47 particles with the Coulomb repulsion 1/r in a periodic 2D cell

47 identical classical particles lie in a periodic cell of area 47, which is a 1 : √3 rectangle. They and their images interact by v(r) = 1/r, in a uniform neutralizing background. Enclose e₀, the least value of the energy per particle e.

Bounds, including those on the frustration, are rounded outwards (lower ones down, upper ones up) after allowing for numerical error, which can move even a round value. Gaps come from the printed bounds.

The edges are 5.209, 9.023, and the wave exp(2πik·x) with indices (n₁ n₂) has k² = q/81.406, where q = 3n₁² + n₂². Take Ewald's split v = s + w with s = erfc(√π r)/r, and let a hat denote the Fourier transform. Then e = b + ½ Σ s(r) + ½ Σ m ŵ(k). The first sum is over a particle's partners and images, averaged over particles, and the second over k ≠ 0, with m = |Σ exp(2πik·x)|²/2209. The constant is b = [−ŝ(0) − w(0)]/2 = −2. Both sums are nonnegative, so e₀ ≥ −2.0001.

A Bravais lattice fits if its reciprocal basis has integer indices with determinant ±47. The best found are:
basis | q | first three r (partners) | ½ Σ s | ½ Σ m ŵ | e, at most
(5 3) (4 −7) | 84, 97 | 1.016 (2), 1.092 (2), 1.125 (2) | 0.02070 | 0.02070 | −1.95860
(5 1) (2 −9) | 76, 93 | 0.966 (2), 1.069 (2), 1.249 (2) | 0.024312 | 0.024312 | −1.95137
(3 7) (5 −4) | 76, 91 | 0.966 (2), 1.057 (2), 1.278 (2) | 0.02470 | 0.02470 | −1.95060
(5 −2) (1 9) | 79, 84 | 0.985 (2), 1.016 (2), 1.389 (2) | 0.025033 | 0.025033 | −1.94993
None of 304 numerical descents beats the first.

Following Delsarte and Yudin, move a function g(x) = Σ g_k cos(2πk·x)/47 from the first sum to the second. Both stay nonnegative if g lies below s summed over images and g_k ≥ −ŵ(k), and the bound rises by [g₀ − g(0)]/2. Linear programs find g, and Taylor bounds on boxes prove the inequality. Gaps are relative to the 0.0414 between b and the upper bound. Unused waves have g_k = 0, so their ½ Σ m ŵ is dropped, which is listed for the best trial on the same scale. The relaxed (dual) optimum can give an unused wave an impossible m ≤ −0.002, and the first with k² < 5.5 is named.
q up to | waves | lower bound | gap | dropped | violated | seconds
27 | 44 | −1.9975 | 94% | 50% | m(1 5) = −0.31 | 0.2
52 | 102 | −1.9842 | 62% | 50% | m(4 3) = −0.41 | 0.5
91 | 168 | −1.9791 | 50% | 24% | m(3 9) = −0.087 | 1.4
181 | 328 | −1.96034 | 4.2% | under 0.1% | m(7 6) = −0.027 | 0.8
273 | 502 | −1.95978 | 2.9% | under 0.1% | m(7 12) = −0.15 | 2.3
409 | 742 | −1.95974 | 2.8% | under 0.1% | m(2 20) = −0.024 | 6.1
So −1.95974 ≤ e₀ ≤ −1.95860.

Some waves of the best certificate, with m averaged over those related by symmetry (uncertified; 0 means zero within the solvers' tolerance):
indices | number | q | k | ŵ | ŵ + g_k | m, relaxed | m, trial
(0 1) | 2 | 1 | 0.111 | 7.05 | 7.07 | 0 | 0
(1 0) | 2 | 3 | 0.192 | 3.28 | 3.31 | 0 | 0
(0 2) | 2 | 4 | 0.222 | 2.61 | 2.63 | 0 | 0
(4 5) | 4 | 73 | 0.947 | 0.0186 | 0.0026 | 0 | 0
(5 0) | 2 | 75 | 0.960 | 0.0168 | 0.00013 | 0 | 0
(2 8) | 4 | 76 | 0.966 | 0.0160 | 0.0020 | 0 | 0
(3 7) | 4 | 76 | 0.966 | 0.0160 | 0.0019 | 0 | 0
(5 1) | 4 | 76 | 0.966 | 0.0160 | 6.9×10⁻⁵ | 0 | 0
(5 2) | 4 | 79 | 0.985 | 0.0137 | 0 | 0.017 | 0
(0 9) | 2 | 81 | 0.998 | 0.0124 | 0 | 0.12 | 0
(1 9) | 4 | 84 | 1.016 | 0.0107 | 0 | 0.017 | 0
(4 6) | 4 | 84 | 1.016 | 0.0107 | 0 | 0.063 | 0
(5 3) | 4 | 84 | 1.016 | 0.0107 | 0 | 0.051 | 0.50
(3 8) | 4 | 91 | 1.057 | 0.00761 | 0 | 0.11 | 0
(5 4) | 4 | 91 | 1.057 | 0.00761 | 0 | 0.32 | 0
(2 9) | 4 | 93 | 1.069 | 0.00690 | 0 | 0.096 | 0
(4 7) | 4 | 97 | 1.092 | 0.00569 | 0 | 0.17 | 0.50
(0 10) | 2 | 100 | 1.108 | 0.00493 | 0 | 0.35 | 0
(5 5) | 4 | 100 | 1.108 | 0.00493 | 0 | 0.23 | 0
(1 10) | 4 | 103 | 1.125 | 0.00428 | 0 | 0.12 | 0.50
Over all waves, and from unrounded values, the trial's ½ Σ (ŵ + g_k) m is 1% of the gap, and its pairs' s − g is the rest.

The infinite triangular crystal has e = −1.960516. This cell provably frustrates it, by between 0.00077 and 0.0020 per particle.